Zero-point energy of ⁸⁸Sr³²S⁺ from local energies

The ²Π state of ⁸⁸Sr³²S⁺, not rotating and with electron spin ignored, is modelled in cm⁻¹ on the whole line by

H = −1.035 d²/dx² + V, V = 25150y² + 900y³ + 1300y⁴, y = 1 − e⁻ˣ < 1.

Here x = 1.2(r − 2.626) for a bond length r in Å, and the reduced mass 23.445 u gives the kinetic coefficient K = 1.035. V was fitted to CCSD(T)/def2-TZVPP energies from 2.37 to 2.98 Å (rms error 0.9 cm⁻¹ about its unrounded minimum) and made to keep a single well outside that range; the rounded numbers define H.

Enclose the lowest eigenvalue E₀, and test the spectroscopic formulas for ⁸⁸Sr³²S⁺ against it. All claims are about this model, not about experiment.

Bounds, including any figure marked "at least", are rounded outwards (lower ones down, upper ones up). Slacks and percentages come from the printed numbers.

Expanding, V = 25150(x² − 0.9642x³ + 0.5813x⁴ + …). Perturbation theory then gives levels Y₀₀ + ωₑ(v + ½) − ωₑxₑ(v + ½)², with ωₑ = 2√(1.035·25150) = 322.6778579, ωₑxₑ = 0.9016800 and Dunham's constant Y₀₀ = 0.0151425.

A Morse curve D(y − η)² has levels (2v + 1)√(KD)(1 − η) − K(v + ½)². With D = 25005.4 and η = −8×10⁻⁵, V minus that curve is about −0.00016 − 4.001y + 144.6y² + 900y³ + 1300y⁴, which is at least −0.026 (lowest at y = 0.012). So

E₀ ≥ √(1.035·25005.4)·1.00008 − 1.035/4 − 0.026 ≥ 160.60.

For A = d/dx + W(y), H = K A†A + U with U = V − KW² + K(1 − y)dW/dy, so E₀ ≥ min U. A linear W repeats the Morse comparison. A term wy² in W would cancel the 900y³ at w ≈ 2.79, and keeps U bounded below for |w| < √(1300/1.035) = 35.4. Take

W = −0.48212 + 155.9y + 2.79y²,
U ≈ 161.1159 + 0.005192y − 8.469y² − 0.3693y³ + 1292y⁴.

U has minima 161.1018 at y = −0.057 and 161.1023 at y = 0.057, so E₀ ≥ 161.101. That removes 95% of the Morse bound's slack. It is still 0.028 under the best upper bound below, 161.1285631. In an uncertified grid solution the discarded K⟨A†A⟩ accounts for 1.2×10⁻⁵ cm⁻¹, and the rest is the mean of U above the bound.

From above, take φ = exp(−155.53x − 156e⁻ˣ). Integrating by parts, 312⟨yⁿ⁺¹⟩ = (0.94 − n)⟨yⁿ⟩ + n⟨yⁿ⁻¹⟩, so ⟨y⟩ = 0.003013, ⟨y²⟩ = 0.0032045488, ⟨y³⟩ = 8.426×10⁻⁶ and ⟨y⁴⟩ = 3.0757×10⁻⁵. The kinetic energy is 1.035·155.53/2, and

E₀ ≤ ⟨H⟩ ≈ 80.486775 + 80.594403 + 0.007583 + 0.039985, at most 161.12875.

The local energy Hφ/φ ≈ 161.231 − 9.688y − 37.76y² + 900y³ + 1300y⁴ has variance σ² = 0.16625. Also V ≥ 25000(y + 0.0001)² − 1, which puts E₁ above 479.2. Temple's inequality, E₀ ≥ ⟨H⟩ − σ²/(E₁ − ⟨H⟩), then lowers ⟨H⟩ by 0.16625/(479.2 − 161.12875) ≈ 0.000523, to E₀ ≥ 161.12822.

Now multiply φ by a polynomial F(y). Any positive ψ gives Barta's bound E₀ ≥ min Hψ/ψ, which is the factorization with W = −ψ′/ψ; a linear program chooses F for it. Temple's bound uses the F of lowest energy (Ritz's). Each slack is the distance below 161.1285631, relative to the anharmonic shift |E₀ − ωₑ/2| = 0.210.

degree ≤ | Barta | slack | Temple | slack | Ritz (upper) | time
0 | 124.27 | 17600% | 161.12822 | 0.16% | 161.12875 | 200 ms
2 | 160.74 | 185% | 161.12826 | 0.14% | 161.12872 | 400 ms
4 | 161.083 | 22% | 161.1285625 | 0.00029% | 161.1285632 | 400 ms
6 | 161.1271 | 0.70% | 161.1285630 | 4.8×10⁻⁵% | 161.1285631 | 700 ms
8 | 161.128545 | 0.0086% | 161.1285630 | 4.8×10⁻⁵% | 161.1285631 | 2.6 s

Barta's certificate for degree ≤ 6 is F = 1 + 0.01229y + 0.05068y² − 0.8874y³ − 1.688y⁴ − 1.18y⁵ + 2.72y⁶. Its local energy dips to 161.12722 at y = −0.111, 161.12719 at y = −0.007, 161.12717 at y = 0.086 and 2314 at y = 1.000, while φ has an rms width of 0.057 in y. Sturm's theorem shows that neither F nor (H − 161.1271)(Fφ)/φ has a root with y ≤ 1.

Barta's bound passes Temple's for φ alone at degree 8. For ⁸⁸Sr³²S⁺ the best enclosure is 161.1285630 ≤ E₀ ≤ 161.1285631 cm⁻¹. Hence ωₑ/2 = 161.339 is too high by at least 0.21, ωₑ/2 − ωₑxₑ/4 = 161.1135 is too low by at least 0.015 and ωₑ/2 − ωₑxₑ/4 + Y₀₀ = 161.1286515 is too high by at least 8.8×10⁻⁵.

Gaps and ratios use the printed bounds unless stated. Intermediate decimals and uncertified values are each rounded from full precision, but the tested formulas use the printed constants. The final lower bound is the table's at degree 6, and the worked certificates are lower rungs.